Temple's inequality by Wick ordering in two dimensions

(a) A particle in two dimensions has H = −∇² + V with V = x⁴ − x³y/2 + y⁴/4 + 4x² (ħ²/2m = 1). E₀ is its lowest energy. Enclose E₀ from the mean and variance of H in a Gaussian.
(b) As in (a), with V = x⁴ − x³y/2 + y⁴/4 + 4x² + y².
(c) As in (a), with V = x⁴ − x³y/2 + y⁴/4 + 4x² + 4y².

Bounds are rounded outwards (lower ones down, upper ones up), and energy variances are rounded up. Gaps and percentages come from the rounded numbers as printed.

(a) The ground state is unchanged by every reversal of coordinates that keeps V; let E₁ be the next such level. With V₀ = 4x² + y²,
  V − V₀ = (x² − xy/4 − y²/6)² + (2/9)(−3xy/16 + y² − 9/4)² + (101/384)(xy − 36/101)² − 117/101
V₀'s first such excited state is the one that grows as y² times its Gaussian, at 2 + 1 + 2 + 2 = 7, so E₁ ≥ 7 − 117/101 > 29/5 = ρ. If E₁ ≥ ρ, then (H − E₀)(H − ρ) ≥ 0, so a state of mean energy η < ρ and variance σ² gives Temple's bounds η − σ²/(ρ − η) ≤ E₀ ≤ η.

If a Gaussian φ² gives x the variance α, the Wick powers :x²: = x² − α, :x³: = x³ − 3αx and :x⁴: = x⁴ − 6αx² + 3α² are orthogonal, with ⟨(:xⁿ:)²⟩ = n!αⁿ. Mixed powers are their products. In them, the constant term of Hφ/φ is η and the rest gives σ².

Take φ = e^(−x² − y²/2), with variances (1/4, 1/2). Then
  Hφ/φ = x⁴ − x³y/2 + y⁴/4 − y² + 3
    = :x⁴: − (1/2):x³y: + (1/4):y⁴: + (3/2):x²: − (3/8):xy: − (1/4):y²: + 23/8
  σ² = (3/32) + (1/2)²(3/64) + (1/4)²(3/2) + (3/2)²(1/8) + (3/8)²(1/8) + (1/4)²(1/2) ≤ 0.53
with 53% of that from :x²:. So η = 23/8 and E₀ ≥ 23/8 − 0.53/(29/5 − 23/8) = 12607/4680 > 2.693.

Take φ = e^(−9x²/8 − y²/2), with variances (2/9, 1/2). Then
  Hφ/φ = x⁴ − x³y/2 + y⁴/4 − 17x²/16 − y² + 13/4
    = :x⁴: − (1/2):x³y: + (1/4):y⁴: + (13/48):x²: − (1/3):xy: − (1/4):y²: + 1231/432
  σ² = (128/2187) + (1/2)²(8/243) + (1/4)²(3/2) + (13/48)²(8/81) + (1/3)²(1/9) + (1/4)²(1/2) ≤ 0.212
with 44% of that from :y⁴:. So η = 1231/432 and E₀ ≥ 1231/432 − 0.212/(29/5 − 1231/432) > 2.777.

So 2.777 ≤ E₀ ≤ 2.850, a gap of 2.6% of the zero-point energy. Numerically (uncertified) E₀ ≈ 2.8244. On the same scale the lower bounds 2.693 and 2.777 miss it by 4.7% and 1.7%, and the upper bounds 2.875 and 2.850 by 1.8% and 0.91%.

(b) With V₀ = 4x² + 9y²/4,
  V − V₀ = (x² − xy/4 − y²/8)² + (15/64)(−2xy/15 + y² − 8/3)² + (11/60)(xy − 5/11)² − 75/44
V₀'s first such excited state is the one that grows as y² times its Gaussian, at 2 + 3/2 + 3 + 3 = 19/2, so E₁ ≥ 19/2 − 75/44 > 77/10 = ρ.

Take φ = e^(−5x²/4 − 3y²/4), with variances (1/5, 1/3). Then
  Hφ/φ = x⁴ − x³y/2 + y⁴/4 − 9x²/4 − 5y²/4 + 4
    = :x⁴: − (1/2):x³y: + (1/4):y⁴: − (21/20):x²: − (3/10):xy: − (3/4):y²: + 1001/300
  σ² = (24/625) + (1/2)²(2/125) + (1/4)²(8/27) + (21/20)²(2/25) + (3/10)²(1/15) + (3/4)²(2/9) ≤ 0.281
with 44% of that from :y²:. So η = 1001/300 and E₀ ≥ 1001/300 − 0.281/(77/10 − 1001/300) > 3.2722.

Take φ = e^(−9x²/8 − 5y²/8), with variances (2/9, 2/5). Then
  Hφ/φ = x⁴ − x³y/2 + y⁴/4 − 17x²/16 − 9y²/16 + 7/2
    = :x⁴: − (1/2):x³y: + (1/4):y⁴: + (13/48):x²: − (1/3):xy: + (3/80):y²: + 8929/2700
  σ² = (128/2187) + (1/2)²(32/1215) + (1/4)²(384/625) + (13/48)²(8/81) + (1/3)²(4/45) + (3/80)²(8/25) ≤ 0.122
with 48% of that from :x⁴:. So η = 8929/2700 and E₀ ≥ 8929/2700 − 0.122/(77/10 − 8929/2700) > 3.2792.

So 3.2792 ≤ E₀ ≤ 3.3071, a gap of 0.85% of the zero-point energy. Numerically (uncertified) E₀ ≈ 3.29920. On the same scale the lower bounds 3.2722 and 3.2792 miss it by 0.82% and 0.61%, and the upper bounds 3.3367 and 3.3071 by 1.1% and 0.24%.

(c) With V₀ = 4x² + 4y²,
  V − V₀ = (x² − xy/4 − y²/4)² + (3/16)(y² − xy/3)² + 5x²y²/12
V₀'s first such excited state is the one that grows as x² times its Gaussian, at 2 + 2 + 4 + 4 = 12, so E₁ ≥ 12 = ρ.

Take φ = e^(−5x²/4 − y²), with variances (1/5, 1/4). Then
  Hφ/φ = x⁴ − x³y/2 + y⁴/4 − 9x²/4 + 9/2
    = :x⁴: − (1/2):x³y: + (1/4):y⁴: − (21/20):x²: − (3/10):xy: + (3/8):y²: + 6747/1600
  σ² = (24/625) + (1/2)²(3/250) + (1/4)²(3/32) + (21/20)²(2/25) + (3/10)²(1/20) + (3/8)²(1/8) ≤ 0.158
with 56% of that from :x²:. So η = 6747/1600 and E₀ ≥ 6747/1600 − 0.158/(12 − 6747/1600) > 4.1965.

Take φ = e^(−7x²/6 − 13y²/12), with variances (3/14, 3/13). Then
  Hφ/φ = x⁴ − x³y/2 + y⁴/4 − 13x²/9 − 25y²/36 + 9/2
    = :x⁴: − (1/2):x³y: + (1/4):y⁴: − (10/63):x²: − (9/28):xy: − (163/468):y²: + 139383/33124
  σ² = (243/4802) + (1/2)²(243/17836) + (1/4)²(1944/28561) + (10/63)²(9/98) + (9/28)²(9/182) + (163/468)²(18/169) ≤ 0.0787
with 64% of that from :x⁴:. So η = 139383/33124 and E₀ ≥ 139383/33124 − 0.0787/(12 − 139383/33124) > 4.1978.

So 4.1978 ≤ E₀ ≤ 4.2080, a gap of 0.24% of the zero-point energy. Numerically (uncertified) E₀ ≈ 4.20265. On the same scale the lower bounds 4.1965 and 4.1978 miss it by 0.15% and 0.12%, and the upper bounds 4.2169 and 4.2080 by 0.34% and 0.13%.